Hydrogen in a spherical cavity with a screening cloud and a Robin wall: local-energy bounds

In atomic units, H = −½∇² − 1/r + 0.5 − (1/54)r² acts in the 3D continuum region r < 3, with ∂ψ/∂r = 0.25ψ at r = 3. The terms after the first two are the potential of a uniform cloud of charge −1 that fills the ball. Bound E, the lowest level with ℓ = 1, from both sides. Levels are counted within that sector.

Bounds are rounded outwards (lower ones down, upper ones up). Gaps come from the printed numbers.

Put r = 3x and write the radial function as r f(x). On 0 < x < 1,
  Hf = [−x f″ − 4f′ − (6 − 9x + 3x³)f]/(18x).
The boundary condition is f′(1) = −(1/4)f(1). If f > 0 inside, E lies between the extremes of the local energy e = Hf/f (Barta). For e to stay finite, f needs f′(0) = −(3/2)f(0) (the cusp).

For f = a₀ + a₁x + a₂x² that means 3a₀ + 2a₁ = 0 and a₀ + 5a₁ + 9a₂ = 0, so f = 18 − 27x + 13x². Then e = (194 − 321x + 63x² + 81x³ − 39x⁴)/(324 − 486x + 234x²), which is least at x = 1 and greatest at x = 0, so −11/36 ≤ E ≤ 97/162.

Degree 3 allows:
  f = 10 − 15x + 13x² − 4x³,
  f′ = −15 + 26x − 12x²,
  f″ = 26 − 24x,
  18x·Hf = 50x − 141x² + 111x³ + 9x⁴ − 39x⁵ + 12x⁶,
  e = (50 − 141x + 111x² + 9x³ − 39x⁴ + 12x⁵)/(180 − 270x + 234x² − 72x³).
Expand both polynomials in x^j(1 − x)^(5 − j):
j | numerator | denominator | ratio
0 | 50 | 180 | 0.278
1 | 109 | 630 | 0.173
2 | 47 | 954 | 0.049
3 | −4 | 810 | −0.005
4 | −2 | 378 | −0.005
5 | 2 | 72 | 0.028
The denominators are positive, so f has no other zero and e is a weighted mean of the ratios. Rows 4 and 0, rounded outwards, prove −0.006 ≤ E ≤ 0.278.

Degree 6 does better:
  f = 144 − 216x + 253x² − 186x³ + 98x⁴ − 34x⁵ + 5x⁶,
  f′ = −216 + 506x − 558x² + 392x³ − 170x⁴ + 30x⁵,
  f″ = 506 − 1116x + 1176x² − 680x³ + 150x⁴,
  18x·Hf = 62x − 114x² + 217x³ − 254x⁴ + 57x⁵ + 222x⁶ − 249x⁷ + 102x⁸ − 15x⁹,
  e = (62 − 114x + 217x² − 254x³ + 57x⁴ + 222x⁵ − 249x⁶ + 102x⁷ − 15x⁸)/(2592 − 3888x + 4554x² − 3348x³ + 1764x⁴ − 612x⁵ + 90x⁶).
Expand both polynomials in x^j(1 − x)^(8 − j):
j | numerator | denominator | ratio
0 | 62 | 2592 | 0.02392
1 | 382 | 16848 | 0.02267
2 | 1155 | 49914 | 0.02314
3 | 2126 | 87480 | 0.02430
4 | 2392 | 98694 | 0.02424
5 | 1732 | 73116 | 0.02369
6 | 816 | 34596 | 0.02359
7 | 228 | 9504 | 0.02399
8 | 28 | 1152 | 0.02431
Rows 1 and 8 prove 0.02267 ≤ E ≤ 0.02431. Subdivision sharpens that to 0.02330 ≤ E ≤ 0.02431, with e least near x = 0.17.

The next level in the sector is Δ ≈ 1.56 higher. Polynomials fitted to flatten e about a numerical solution's energy, checked exactly, give:
degree | lower | upper | gap/Δ | seconds
4 | 0.004 | 0.043 | 0.025 | 0.006
6 | 0.02390 | 0.02409 | 1.2e-4 | 0.009
8 | 0.0239967 | 0.0240020 | 3.4e-6 | 0.02
10 | 0.023999365 | 0.023999423 | 3.7e-8 | 0.02

At E ≈ 0.02400 the eigenfunction's series begins 1 − 1.5x + 1.76x² − 1.30x³ + 0.709x⁴ − 0.272x⁵, and f/144 begins 1 − 1.5x + 1.76x² − 1.29x³ + 0.681x⁴ − 0.236x⁵. The printed f of degree 6 has ⟨r⟩ ≈ 2.436, against 2.436 for the eigenfunction (both uncertified). Its bounds are 6.5e-4 Δ apart, while its mean energy is only 6.6e-9 Δ above E (from unrounded values).

The sector's lowest level of H + g/r is concave in g, with slope ⟨1/r⟩. Local-energy bounds put it above 0.06730 at g = 0.1, above −0.01953 at g = −0.1 and below 0.02400 at g = 0. The two chords give 0.4330 ≤ ⟨1/r⟩ ≤ 0.4353.